# One sum-of-squares proof for a whole range of a parameter: the out-of-plane π electrons of ketene

Ketene (C₂H₂O, SMILES C=C=O, with its heavy atoms numbered from the left). Bond lengths in Å: C1–C2 1.29; C2–O 1.16. We keep 4 electrons in 3 localized RHF/cc-pVDZ orbitals, and freeze the other 18. Filled in the mean field: 1 = p(O), 2 = π(C1–C2). Empty: 3 = π*(C1–C2–O). Only the repulsion integrals that round to at least 20 millihartree in size are kept, and the mean field of the others is included in h.

H = Σ h_pq E_pq + ½ Σ (pq|rs) (E_pq E_rs − δ_qr E_ps), where E_pq = a†_p↑ a_q↑ + a†_p↓ a_q↓. It is defined by these rounded integrals, in units of 10 millihartree, with h_pq = h_qp and (pq|rs) = (qp|rs) = (rs|pq). Any others are zero.
h11 = −185, h22 = −146, h33 = −122, h12 = −13, h13 = −5, h23 = 15
(11|11) = 70, (11|22) = 28, (11|33) = 41, (22|22) = 48, (22|33) = 45, (33|33) = 50
(13|13) = 8, (23|23) = 12
(11|12) = 2, (11|13) = 13, (11|23) = −8, (22|13) = −6, (22|23) = 2, (33|12) = 2, (33|13) = −3, (33|23) = −4
(12|23) = −3

Bounds in tables are rounded outwards, and gaps and percentages come from the printed numbers. Means, estimates and other approximate numbers below are rounded one at a time, so a list of them can miss its exact total in the last digit, and one that shows as zero may just be small.

Write E12 for E_pq with p = 1 and q = 2, n1 = E11, T12 = E12 + E21 and d1 = n1 (n1 − 1)/2. Consider H + λW for 0 ≤ λ ≤ 1, with
W = 15 T23
At λ = 1 this mixes orbitals 2 and 3, as an electric field would. Let E(λ) be the lowest energy of 4 electrons in a singlet. Bounds on a grid of values give only the chords between them. The aim is a curved lower bound for every λ at once, by interpolating between sums of squares for the two ends.

## The matrices

Use these orthogonal configurations, where |2↑↓⟩ means a†_1↑ a†_1↓ a†_2↑ a†_3↓ acting on the vacuum, and so on:
φ1 = |220⟩
φ2 = |2↑↓⟩ − |2↓↑⟩
φ3 = |202⟩
φ4 = |↑2↓⟩ − |↓2↑⟩
φ5 = |↑↓2⟩ − |↓↑2⟩
φ6 = |022⟩
Their squared norms form the diagonal matrix G = (1, 2, 1, 2, 2, 1). Measure all energies from −432. The lower triangle of ⟨φi|H + 432|φj⟩, which we now call H, is
φ1: 0
φ2: 2, 102
φ3: 12, −10, 86
φ4: −2, 18, 6, 128
φ5: 0, −10, −14, −10, 174
φ6: 8, 0, 0, −34, −18, 150
The nonzero elements of ⟨φi|W|φj⟩, with i ≥ j, are
W21 = 30, W32 = 30, W54 = −30

## Upper bounds

Any fixed vector x of coefficients has an energy that is linear in λ, and so gives an upper bound for every λ. Diagonalize numerically at the start, the middle and the end, and scale and round each ground state:
x = (100, −4, −14, 1, −2, −5) gives E(λ) ≤ (−22894 − 20520 λ)/10263 ≈ −2.23 − 2.00 λ
x = (100, −15, −13, 2, −2, −5) gives E(λ) ≤ (−9778 − 78060 λ)/10660 ≈ −0.92 − 7.32 λ
x = (50, −13, −4, 2, −1, −2) gives E(λ) ≤ (8296 − 35760 λ)/2868 ≈ 2.89 − 12.47 λ

## The two ends, and the chord

A symmetric matrix is a sum of squares if Gaussian elimination meets only positive pivots, since each step completes one square. Take energies just under the computed ones at the ends, and lower them by small margins that are chosen later:
M = H + 2.27 G has pivots of about 2.3, 105, 21, 107, 165 and 12.
N = H + W + 9.61 G has pivots of about 9.6, 15, 53, 72, 172 and 11.
So (1 − λ) M + λ N is a sum of squares too, and E(λ) ≥ −2.27 − 7.34 λ. This says that E is concave. At λ = ½ the chord is about 1.37 below the upper bound, with both rounded outwards as in the table at the end, so there may be room to add κ λ(1 − λ), with κ up to about 5.48.

## Adding a curvature

Multiplying the linear terms by (1 − λ) + λ = 1 gives
(1 − λ) M + λ N − κ λ(1 − λ) G = (1 − λ)² M + λ² N + λ(1 − λ)(M + N − κG).
So it is enough that M + N − κG be positive. But M + N is twice the matrix at λ = ½, measured from the chord, so this allows only about half the room. Here and below, we find the largest κ that works by diagonalizing numerically, and round it down. With κ = 2.71 its pivots are about 9.2, 96, 54, 169, 324 and 2.9.

## Interpolating inside the squares

The other half is lost because (1 − λ)² M + λ² N doesn't vanish on the ground state at λ. Let A and B be the square roots (G^(−½) M G^(−½))^½ G^½ and (G^(−½) N G^(−½))^½ G^½, so that AᵀA = M and BᵀB = N. A nearly annihilates the first ground state and B the last, so if those states are similar, A and B map a state in between to nearly opposite vectors, and C = (1 − λ) A + λ B nearly annihilates it. For any A and B, the matrix above equals
CᵀC + (1 − λ)² (M − AᵀA) + λ² (N − BᵀB) + λ(1 − λ)(M + N − AᵀB − BᵀA − κG).
To leave room for rounding them to one decimal, use M − 0.03 G and N − 0.02 G under the square roots, and multiply A by 0.94 and B by 0.9. Those multiples of G are the margins. To find them and the two factors, we back off in small steps until M − AᵀA and N − BᵀB are positive. We keep the first choice that works, which need not give the best bound. The rows of A are then
(0.3, 0.4, 1.2, −0.2, 0.2, 0.6)
(0.3, 9.6, −0.4, 0.8, −0.4, 0)
(1.2, −0.6, 8.7, 0.3, −0.7, 0)
(−0.1, 0.8, 0.2, 10.7, −0.4, −1.1)
(0.1, −0.4, −0.5, −0.4, 12.5, −0.6)
(0.6, 0, 0, −1.6, −0.8, 11.5)
and those of B are
(1, 3.4, 0.9, −0.3, 0.1, 0.5)
(2.4, 9.2, 0.6, 0.7, −0.3, 0)
(0.9, 0.9, 8.7, 0.2, −0.6, 0)
(−0.2, 0.7, 0.2, 10.7, −1.4, −1.1)
(0.1, −0.3, −0.4, −1.4, 12.4, −0.6)
(0.5, −0.1, 0, −1.5, −0.8, 11.3)

M − AᵀA has pivots of about 0.27, 13, 3.5, 8.6, 18 and 3.3, and N − BᵀB of about 1.7, 3.4, 13, 12, 32 and 4.0. The lower triangle of M + N − AᵀB − BᵀA is
φ1: 7.02
φ2: 6.6, 48.12
φ3: 5.19, 0.26, 30.34
φ4: −1.26, 5.68, 2.85, 43.5
φ5: 0.34, −3.86, −5.31, −9.84, 58.24
φ6: 2.51, 0.14, −1.24, −9.93, −4.96, 48.24
Subtracting κG with κ = 4.49 leaves pivots of about 2.5, 22, 7.2, 14, 35 and 2.3. That is 82% of the room.

## Result

All the pivots' signs were checked in exact arithmetic, so for every λ from 0 to 1 it is proved that, measured from −432,
E(λ) ≥ −2.27 − 7.34 λ + 4.49 λ(1 − λ).
The table compares this with the best of the three upper bounds, and with diagonalizing in floating point, which isn't part of the proof.

| λ | chord | lower bound | upper bound | computed E |
| --- | --- | --- | --- | --- |
| 0 | −2.27 | −2.27 | −2.23 | −2.24 |
| 0.25 | −4.11 | −3.27 | −2.74 | −3.06 |
| 0.5 | −5.94 | −4.82 | −4.57 | −4.58 |
| 0.75 | −7.78 | −6.94 | −6.45 | −6.77 |
| 1 | −9.61 | −9.61 | −9.57 | −9.59 |

# The same method for the out-of-plane π electrons of ketene with its C1–C2 bond stretched to 1.80 Å

Ketene (C₂H₂O, SMILES C=C=O, with its heavy atoms numbered from the left), with its C1–C2 bond stretched from 1.29 to 1.80 Å. Bond lengths in Å: C2–O 1.16. We keep 4 electrons in 3 localized RHF/cc-pVDZ orbitals, and freeze the other 18. Filled in the mean field: 1 = π(C2–O), 2 = π(C1–C2). Empty: 3 = π*(C1–C2–O). Only the repulsion integrals that round to at least 20 millihartree in size are kept, and the mean field of the others is included in h.

H = Σ h_pq E_pq + ½ Σ (pq|rs) (E_pq E_rs − δ_qr E_ps), where E_pq = a†_p↑ a_q↑ + a†_p↓ a_q↓. It is defined by these rounded integrals, in units of 10 millihartree, with h_pq = h_qp and (pq|rs) = (qp|rs) = (rs|pq). Any others are zero.
h11 = −177, h22 = −121, h33 = −124, h12 = −6, h13 = −5, h23 = 8
(11|11) = 67, (11|22) = 22, (11|33) = 47, (22|22) = 45, (22|33) = 33, (33|33) = 50
(13|13) = 11, (23|23) = 8
(11|13) = 12, (11|23) = −9, (22|13) = −5, (22|23) = 7, (33|12) = 2, (33|13) = −3, (33|23) = −7
(12|13) = −3, (12|23) = −2

Consider H + λW for 0 ≤ λ ≤ 1, with
W = 15 T13
At λ = 1 this mixes orbitals 1 and 3, as an electric field would. Let E(λ) be the lowest energy of 4 electrons in a singlet.

## The matrices

Use these orthogonal configurations, where |2↑↓⟩ means a†_1↑ a†_1↓ a†_2↑ a†_3↓ acting on the vacuum, and so on:
φ1 = |220⟩
φ2 = |2↑↓⟩ − |2↓↑⟩
φ3 = |202⟩
φ4 = |↑2↓⟩ − |↓2↑⟩
φ5 = |↑↓2⟩ − |↓↑2⟩
φ6 = |022⟩
Their squared norms form the diagonal matrix G = (1, 2, 1, 2, 2, 1). Measure all energies from −396. The lower triangle of ⟨φi|H + 396|φj⟩, which we now call H, is
φ1: 0
φ2: 0, 64
φ3: 8, −28, 77
φ4: −2, 8, 4, 116
φ5: 0, −6, −4, −10, 126
φ6: 11, 6, 0, −32, −4, 117
The nonzero elements of ⟨φi|W|φj⟩, with i ≥ j, are
W41 = 30, W52 = −30, W64 = 30

## Upper bounds

Diagonalize numerically at the start, the middle and the end, and scale and round each ground state:
x = (100, −4, −12, 0, −1, −9) gives E(λ) ≤ (−19757 − 240 λ)/10259 ≈ −1.93 − 0.02 λ
x = (50, −1, −5, −6, −1, −5) gives E(λ) ≤ (−1100 − 16260 λ)/2626 ≈ −0.42 − 6.19 λ
x = (100, −1, −9, −21, −2, −9) gives E(λ) ≤ (29842 − 114780 λ)/11054 ≈ 2.70 − 10.38 λ

## The two ends, and the chord

Take energies just under the computed ones at the ends, and lower them by small margins that are chosen later:
M = H + 1.96 G has pivots of about 2.0, 68, 35, 110, 128 and 3.8.
N = H + W + 7.74 G has pivots of about 7.7, 79, 67, 22, 115 and 6.6.
So (1 − λ) M + λ N is a sum of squares too, and E(λ) ≥ −1.96 − 5.78 λ. At λ = ½ the chord is about 1.34 below the upper bound, with both rounded outwards as in the table at the end, so there may be room to add κ λ(1 − λ), with κ up to about 5.36.

## Adding a curvature

Multiplying the linear terms by (1 − λ) + λ = 1 gives
(1 − λ) M + λ N − κ λ(1 − λ) G = (1 − λ)² M + λ² N + λ(1 − λ)(M + N − κG).
So it is enough that M + N − κG be positive. With κ = 2.65 its pivots are about 7.1, 142, 103, 129, 243 and 0.19.

## Interpolating inside the squares

Let A and B be the square roots (G^(−½) M G^(−½))^½ G^½ and (G^(−½) N G^(−½))^½ G^½, so that AᵀA = M and BᵀB = N.
To leave room for rounding them to one decimal, use M − 0.03 G and N − 0.05 G under the square roots, and multiply A by 0.9 and B by 0.9. The rows of A are then
(0.2, 0.2, 0.8, −0.1, 0.1, 0.9)
(0.2, 7.2, −1.3, 0.4, −0.3, 0.2)
(0.8, −1.8, 7.8, 0.3, −0.2, 0)
(0, 0.4, 0.2, 9.7, −0.4, −1.1)
(0, −0.3, −0.2, −0.4, 10.2, −0.2)
(0.9, 0.3, 0, −1.6, −0.2, 9.7)
and those of B are
(0.8, 0.1, 0.7, 2.9, 0.2, 0.9)
(0.1, 7.7, −1.2, 0.3, −1.6, 0.2)
(0.7, −1.7, 8.2, 0.1, −0.3, 0)
(2.1, 0.3, 0.1, 9.9, −0.4, −0.2)
(0.1, −1.6, −0.2, −0.4, 10.6, −0.1)
(0.9, 0.3, 0, −0.3, −0.2, 10)

M − AᵀA has pivots of about 0.43, 12, 6.6, 18, 24 and 0.19, and N − BᵀB of about 1.4, 14, 12, 3.2, 20 and 3.6. The lower triangle of M + N − AᵀB − BᵀA is
φ1: 6.6
φ2: −1.17, 28.98
φ3: 3.17, −10.03, 31.42
φ4: 6.49, 3.82, 0.27, 58.34
φ5: 0.79, −9.2, −2.41, −3.65, 53.64
φ6: 5.64, 2.9, −0.76, −5.04, −1.33, 47.52
Subtracting κG with κ = 4.33 leaves pivots of about 2.3, 20, 19, 27, 37 and 0.34. That is 81% of the room.

## Result

All the pivots' signs were checked in exact arithmetic, so for every λ from 0 to 1 it is proved that, measured from −396,
E(λ) ≥ −1.96 − 5.78 λ + 4.33 λ(1 − λ).
The table compares this with the best of the three upper bounds, and with diagonalizing in floating point, which isn't part of the proof.

| λ | chord | lower bound | upper bound | computed E |
| --- | --- | --- | --- | --- |
| 0 | −1.96 | −1.96 | −1.92 | −1.93 |
| 0.25 | −3.41 | −2.60 | −1.96 | −2.36 |
| 0.5 | −4.85 | −3.77 | −3.51 | −3.52 |
| 0.75 | −6.30 | −5.49 | −5.08 | −5.33 |
| 1 | −7.74 | −7.74 | −7.68 | −7.69 |

# The same method for the out-of-plane π electrons of ketene with its C1–C2 bond stretched to 2.60 Å

Ketene (C₂H₂O, SMILES C=C=O, with its heavy atoms numbered from the left), with its C1–C2 bond stretched from 1.29 to 2.60 Å. Bond lengths in Å: C2–O 1.16. We keep 4 electrons in 3 localized RHF/cc-pVDZ orbitals, and freeze the other 18. Filled in the mean field: 1 = π(C2–O), 2 = p(C1). Empty: 3 = π*(C2–O). Only the repulsion integrals that round to at least 20 millihartree in size are kept, and the mean field of the others is included in h.

H = Σ h_pq E_pq + ½ Σ (pq|rs) (E_pq E_rs − δ_qr E_ps), where E_pq = a†_p↑ a_q↑ + a†_p↓ a_q↓. It is defined by these rounded integrals, in units of 10 millihartree, with h_pq = h_qp and (pq|rs) = (qp|rs) = (rs|pq). Any others are zero.
h11 = −159, h22 = −113, h33 = −110, h12 = −1, h13 = 7, h23 = −2
(11|11) = 65, (11|22) = 15, (11|33) = 52, (22|22) = 52, (22|33) = 19, (33|33) = 57
(13|13) = 13
(11|13) = −11, (11|23) = 2, (22|13) = 2, (22|23) = −3, (33|13) = 3, (33|23) = 3

Consider H + λW for 0 ≤ λ ≤ 1, with
W = 15 T13
At λ = 1 this mixes orbitals 1 and 3, as an electric field would. Let E(λ) be the lowest energy of 4 electrons in a singlet.

## The matrices

Use these orthogonal configurations, where |2↑↓⟩ means a†_1↑ a†_1↓ a†_2↑ a†_3↓ acting on the vacuum, and so on:
φ1 = |220⟩
φ2 = |2↑↓⟩ − |2↓↑⟩
φ3 = |202⟩
φ4 = |↑2↓⟩ − |↓2↑⟩
φ5 = |↑↓2⟩ − |↓↑2⟩
φ6 = |022⟩
Their squared norms form the diagonal matrix G = (1, 2, 1, 2, 2, 1). Measure all energies from −367. The lower triangle of ⟨φi|H + 367|φj⟩, which we now call H, is
φ1: 0
φ2: −2, 62
φ3: 0, 10, 133
φ4: 0, 2, 0, 114
φ5: 0, −2, −2, 0, 152
φ6: 13, 0, 0, 28, −2, 106
The nonzero elements of ⟨φi|W|φj⟩, with i ≥ j, are
W41 = 30, W52 = −30, W64 = 30

## Upper bounds

Diagonalize numerically at the start, the middle and the end, and scale and round each ground state:
x = (100, 3, 0, 3, 0, −13) gives E(λ) ≤ (−17650 + 15660 λ)/10205 ≈ −1.73 + 1.53 λ
x = (50, 2, 0, −5, 0, −4) gives E(λ) ≤ (274 − 13800 λ)/2574 ≈ 0.11 − 5.36 λ
x = (25, 1, 0, −6, 0, 0) gives E(λ) ≤ (4042 − 9000 λ)/699 ≈ 5.78 − 12.88 λ

## The two ends, and the chord

Take energies just under the computed ones at the ends, and lower them by small margins that are chosen later:
M = H + 1.76 G has pivots of about 1.8, 63, 133, 117, 155 and 1.8.
N = H + W + 7.14 G has pivots of about 7.1, 76, 139, 0.79, 128 and 77.
So (1 − λ) M + λ N is a sum of squares too, and E(λ) ≥ −1.76 − 5.38 λ. At λ = ½ the chord is about 1.88 below the upper bound, with both rounded outwards as in the table at the end, so there may be room to add κ λ(1 − λ), with κ up to about 7.52.

## Adding a curvature

Multiplying the linear terms by (1 − λ) + λ = 1 gives
(1 − λ) M + λ N − κ λ(1 − λ) G = (1 − λ)² M + λ² N + λ(1 − λ)(M + N − κG).
So it is enough that M + N − κG be positive. With κ = 3.73 its pivots are about 5.2, 131, 268, 59, 305 and 1.5.

## Interpolating inside the squares

Let A and B be the square roots (G^(−½) M G^(−½))^½ G^½ and (G^(−½) N G^(−½))^½ G^½, so that AᵀA = M and BᵀB = N.
To leave room for rounding them to one decimal, use M − 0.02 G and N − 0.02 G under the square roots, and multiply A by 0.9 and B by 0.9. The rows of A are then
(0.2, −0.3, 0, −0.2, 0, 1.1)
(−0.2, 7.3, 0.4, 0.1, −0.1, 0)
(0, 0.5, 10.4, 0, −0.1, 0)
(−0.2, 0.1, 0, 9.6, 0, 1)
(0, −0.1, −0.1, 0, 11.2, −0.1)
(1.1, 0, 0, 1.4, −0.1, 9.2)
and those of B are
(0.8, −0.3, 0, 3.1, 0, 0.6)
(−0.2, 7.7, 0.4, 0.2, −1.3, 0)
(0, 0.5, 10.6, 0, −0.1, 0)
(2.2, 0.2, 0, 9.3, 0, 2)
(0, −1.3, 0, 0, 11.5, −0.1)
(0.6, 0, 0, 2.8, −0.1, 9.3)

M − AᵀA has pivots of about 0.43, 11, 26, 23, 30 and 0.58, and N − BᵀB of about 1.3, 15, 27, 0.58, 18 and 17. The lower triangle of M + N − AᵀB − BᵀA is
φ1: 8.06
φ2: −0.88, 28.4
φ3: 0.16, 3.37, 54.1
φ4: 6.42, −0.21, −0.12, 60.6
φ5: −0.11, −7.93, −0.19, 0.57, 63.9
φ6: 7.45, −0.03, −0.01, 15.43, 0.12, 44.44
Subtracting κG with κ = 6.27 leaves pivots of about 1.8, 15, 47, 24, 47 and 0.040. That is 83% of the room.

## Result

All the pivots' signs were checked in exact arithmetic, so for every λ from 0 to 1 it is proved that, measured from −367,
E(λ) ≥ −1.76 − 5.38 λ + 6.27 λ(1 − λ).
The table compares this with the best of the three upper bounds, and with diagonalizing in floating point, which isn't part of the proof.

| λ | chord | lower bound | upper bound | computed E |
| --- | --- | --- | --- | --- |
| 0 | −1.76 | −1.76 | −1.72 | −1.73 |
| 0.25 | −3.11 | −1.93 | −1.34 | −1.73 |
| 0.5 | −4.45 | −2.89 | −2.57 | −2.58 |
| 0.75 | −5.80 | −4.62 | −3.91 | −4.36 |
| 1 | −7.14 | −7.14 | −7.09 | −7.11 |

# The same method for the out-of-plane π electrons of the cyanate ion with its N–C–O angle at 75°

The cyanate ion (CNO⁻, SMILES N#C[O-]), with its N–C–O angle set to 75°. Bond lengths in Å: N–C 1.17. We keep 4 electrons in 3 localized RHF/6-31G* orbitals, and freeze the other 18. Filled in the mean field: 1 = p(O), 2 = π(N–C). Empty: 3 = π*(N–C). Only the repulsion integrals that round to at least 20 millihartree in size are kept, and the mean field of the others is included in h.

H = Σ h_pq E_pq + ½ Σ (pq|rs) (E_pq E_rs − δ_qr E_ps), where E_pq = a†_p↑ a_q↑ + a†_p↓ a_q↓. It is defined by these rounded integrals, in units of 5 millihartree, with h_pq = h_qp and (pq|rs) = (qp|rs) = (rs|pq). Any others are zero.
h11 = −344, h22 = −296, h33 = −201, h12 = −29, h13 = −11, h23 = −7
(11|11) = 151, (11|22) = 69, (11|33) = 79, (22|22) = 117, (22|33) = 95, (33|33) = 110
(13|13) = 7, (23|23) = 22
(11|13) = 18, (11|23) = −5, (22|13) = −5, (22|23) = 17, (33|12) = 4, (33|13) = −7, (33|23) = −8
(12|23) = −4

Consider H + λW for 0 ≤ λ ≤ 1, with
W = −544 − 55 n1 − 41 n2 + 118 n3 − 29 T12 + T13 − H
At λ = 1 this replaces H by its spin-averaged Fock operator, with a constant that keeps the mean-field energy fixed. Perturbation theory follows this path backwards, starting at λ = 1 and switching the correlation on. Let E(λ) be the lowest energy of 4 electrons in a singlet.

## The matrices

Use these orthogonal configurations, where |2↑↓⟩ means a†_1↑ a†_1↓ a†_2↑ a†_3↓ acting on the vacuum, and so on:
φ1 = |220⟩
φ2 = |2↑↓⟩ − |2↓↑⟩
φ3 = |202⟩
φ4 = |↑2↓⟩ − |↓2↑⟩
φ5 = |↑↓2⟩ − |↓↑2⟩
φ6 = |022⟩
Their squared norms form the diagonal matrix G = (1, 2, 1, 2, 2, 1). Measure all energies from −736. The lower triangle of ⟨φi|H + 736|φj⟩, which we now call H, is
φ1: 0
φ2: 0, 216
φ3: 22, −50, 209
φ4: 2, 50, 8, 216
φ5: 0, −6, −42, 6, 384
φ6: 7, 0, 0, −48, −42, 305
and that of ⟨φi|W|φj⟩ is
φ1: 0
φ2: 0, 102
φ3: −22, 50, 109
φ4: 0, 8, −8, 130
φ5: 0, 4, −16, −6, 280
φ6: −7, 0, 0, 50, −16, 41

## Upper bounds

Diagonalize numerically at the start, the middle and the end, and scale and round each ground state:
x = (100, −2, −11, 0, −2, −3) gives E(λ) ≤ (−26766 + 69022 λ)/10146 ≈ −2.64 + 6.80 λ
x = (100, 0, −4, −1, −1, −1) gives E(λ) ≤ (−15591 + 21059 λ)/10021 ≈ −1.56 + 2.10 λ
x = (100, 0, 0, −1, 0, 0) gives E(λ) ≤ (−184 + 130 λ)/10002 ≈ −0.02 + 0.01 λ

## The two ends, and the chord

Take energies just under the computed ones at the ends, and lower them by small margins that are chosen later:
M = H + 2.69 G has pivots of about 2.7, 221, 20, 208, 297 and 33.
N = H + W + 0.04 G has pivots of about 0.040, 318, 318, 236, 653 and 341.
So (1 − λ) M + λ N is a sum of squares too, and E(λ) ≥ −2.69 + 2.65 λ. At λ = ½ the chord is about 0.87 below the upper bound, with both rounded outwards as in the table at the end, so there may be room to add κ λ(1 − λ), with κ up to about 3.48.

## Adding a curvature

Multiplying the linear terms by (1 − λ) + λ = 1 gives
(1 − λ) M + λ N − κ λ(1 − λ) G = (1 − λ)² M + λ² N + λ(1 − λ)(M + N − κG).
So it is enough that M + N − κG be positive. With κ = 1.67 its pivots are about 1.1, 536, 67, 464, 880 and 44.

## Interpolating inside the squares

Let A and B be the square roots (G^(−½) M G^(−½))^½ G^½ and (G^(−½) N G^(−½))^½ G^½, so that AᵀA = M and BᵀB = N.
To leave room for rounding them to one decimal, use M − 0.02 G and N − 0.02 G under the square roots, and multiply A by 0.9 and B by 0.97. The rows of A are then
(0.2, 0.3, 1.4, 0.1, 0.2, 0.4)
(0.2, 13.2, −1.3, 1.6, −0.2, 0)
(1.4, −1.9, 12.9, 0.4, −1.4, 0)
(0.1, 1.6, 0.3, 13.2, 0.1, −1.1)
(0.1, −0.2, −1, 0.1, 17.7, −0.9)
(0.4, 0.1, 0, −1.6, −1.2, 15.7)
and those of B are
(0.1, 0, 0, 0.1, 0, 0)
(0, 17.2, 0, 1.6, 0, 0)
(0, 0, 17.3, 0, −1.6, 0)
(0.1, 1.6, 0, 18, 0, 0)
(0, 0, −1.1, 0, 24.9, −1.1)
(0, 0, 0, 0.1, −1.5, 18)

M − AᵀA has pivots of about 0.47, 41, 5.3, 39, 40 and 22, and N − BᵀB of about 0.020, 18, 18, 17, 39 and 20. The lower triangle of M + N − AᵀB − BᵀA is
φ1: 2.67
φ2: −3.79, 80.26
φ3: −2.28, 4.53, 81.19
φ4: 0.49, 9.4, −2.27, 87.44
φ5: 0.32, −2.63, −10.77, 0.37, 163.92
φ6: −0.02, −0.26, −2.09, 1.1, −12.97, 86.55
Subtracting κG with κ = 2.41 leaves pivots of about 0.26, 20, 18, 32, 156 and 81. That is 69% of the room.

## Result

All the pivots' signs were checked in exact arithmetic, so for every λ from 0 to 1 it is proved that, measured from −736,
E(λ) ≥ −2.69 + 2.65 λ + 2.41 λ(1 − λ).
The table compares this with the best of the three upper bounds, and with diagonalizing in floating point, which isn't part of the proof.

| λ | chord | lower bound | upper bound | computed E |
| --- | --- | --- | --- | --- |
| 0 | −2.69 | −2.69 | −2.63 | −2.67 |
| 0.25 | −2.03 | −1.58 | −1.03 | −1.31 |
| 0.5 | −1.37 | −0.77 | −0.50 | −0.53 |
| 0.75 | −0.71 | −0.26 | 0.00 | −0.13 |
| 1 | −0.04 | −0.04 | 0.00 | −0.01 |